Two-sided bounds on the π ionization energies of phenyl isocyanate

Phenyl isocyanate, C₇H₅NO, has the SMILES O=C=Nc1ccccc1, whose order numbers its heavy atoms. It is held planar, with these (y, z) in Å: O1 (−0.43, 4.27), C2 (−0.01, 3.17), N3 (0.56, 2.10), C4 (0.27, 0.73), C5 (−1.05, 0.25), C6 (−1.28, −1.12), C7 (−0.21, −2.03), C8 (1.10, −1.54), C9 (1.34, −0.17). Hydrogens lie on the outer bisectors, with C–H = 1.09 Å. Ĥ is the Coulomb Hamiltonian of 8 of its 10 valence π electrons (54 electrons in all are frozen) in 8 orbitals: π₂² π₃² π₄² π₅² of Hartree–Fock (RHF) in 6-31G, and the 4 virtual π combinations closest to the STO-3G space. Its rounded integrals define a finite-basis problem, not the continuum one. Energies are in eV, with totals counted from E(RHF) = −397.129 Eh. The Fock levels are π₂ −14.79 (24% on C4), π₃ −12.53 (32% on N3), π₄ −9.70 (28% on C5), π₅ −8.90 (27% on C7), π₆ 4.84, π₇ 5.89 (28% on C6), π₈ 8.29 (35% on C2) and π₉ 12.22 (19% on C4). Percentages are uncertified weights of orbitals on atoms and, below, of vectors in excitations i → a of the RHF determinant (only the largest are listed).

ψ is the lowest of 1764 ¹A′ states (in Cs). Bound the vertical ionization energies I₁ ≤ I₂ ≤ …, counted within each symmetry, to ²A″ states of C₇H₅NO⁺ in the same orbitals, with trial spaces of up to n + 1 holes and n particles (1h, 2h1p, …) and sharp floors under higher levels. Bounds are rounded outwards. Widths are taken from the printed bounds; other table entries, intermediate steps and diagnostics use unrounded values.

As exceptions, the intervals for I + ε and comparisons between bounds come from the printed numbers. In the tables, the Ritz value θ₁ is an upper bound, and so is rounded up.

A converged Temple bound fixes ψ's energy at −2.3273. Counted from there, Ritz values θ_j are upper bounds on I_j. Let W be the Gram matrix of their residuals, with W₁₁ = σ₁². Let β_m be level m + 1, rounded down after an untimed diagonalization and proved by a Cholesky factorization, so that I_(m+1) ≥ β_m. If θ_m < β_m, the eigenvalues of the m×m matrix θ_j δ_jk − W_jk/√((β_m − θ_j)(β_m − θ_k)) are lower bounds on I₁ to I_m (Lehmann; Temple for m = 1).

²A″ has 2352 states, beginning with 89% π₅ hole, 88% π₄ hole, 74% π₃ hole and 65% π₂ hole, and β₁ = 9.71, β₂ = 12.03 and β₃ = 13.81. The bare π₅ hole has θ = 8.904 + 2.327, and 25% of its variance is from 2h1p terms; its largest part is 11% π₄² π₅ → π₇². At 3h2p, θ₁ = 9.126, θ₂ = 9.840, W₁₁ = 4.957, W₂₂ = 5.023 and |W₁₂| = 0.01003. Temple gives I₁ ≥ 9.126 − 4.957/(9.71 − 9.126) ≈ 0.63. For m = 2 the diagonal is 9.126 − 4.957/2.904 = 7.42 and 9.840 − 5.023/2.190 = 7.55, and the coupling 0.01003/√(2.904×2.190) = 0.00398, so I₁ ≥ 7.41 and I₂ ≥ 7.54.
space | size | ms | θ₁ | σ₁ | I₁ ≥ (m = 1) | I₁ ≥ (m = 2) | I₁ ≥ (m = 3) | I₂ without β₁ | I₃ without β₂
1h | 4 | 23 | 11.24 | 6.85 | – | – | – | ≤ 12.03 | ≤ 14.86
2h1p | 68 | 23 | 10.44 | 5.80 | – | −27.12 | −446 | [−1.65, 11.14] | [0.45, 13.74]
3h2p | 412 | 33 | 9.13 | 2.23 | 0.63 | 7.41 | 8.03 | [8.10, 9.84] | [8.57, 12.23]
4h3p | 1176 | 280 | 9.05 | 1.46 | 5.82 | 8.33 | 8.59 | [9.22, 9.76] | [10.49, 12.11]
5h4p | 1940 | 1500 | 9.003 | 0.321 | 8.857 | 8.968 | 8.981 | [9.689, 9.714] | [11.972, 12.041]
6h5p | 2284 | 2500 | 9.0017 | 0.157 | 8.9666 | 8.9934 | 8.9964 | [9.7065, 9.7126] | [12.017, 12.040]
At 3h2p, m = 3 is 7.7 times as tight as Temple.

The best bounds, including those from β, compare with Koopmans' theorem (ε is the Fock level, as rounded) as follows, for the distinct tabulated levels enclosed to within 2 eV:
state | largest part | I | width/I | Koopmans' −ε | I + ε
1 ²A″ | 89% π₅ hole | [8.9964, 9.0017] | 0.059% | 8.90 | [0.0964, 0.1017]
2 ²A″ | 88% π₄ hole | [9.71, 9.7126] | 0.027% | 9.70 | [0.0100, 0.0126]
3 ²A″ | 74% π₃ hole | [12.03, 12.040] | 0.083% | 12.53 | [−0.500, −0.490]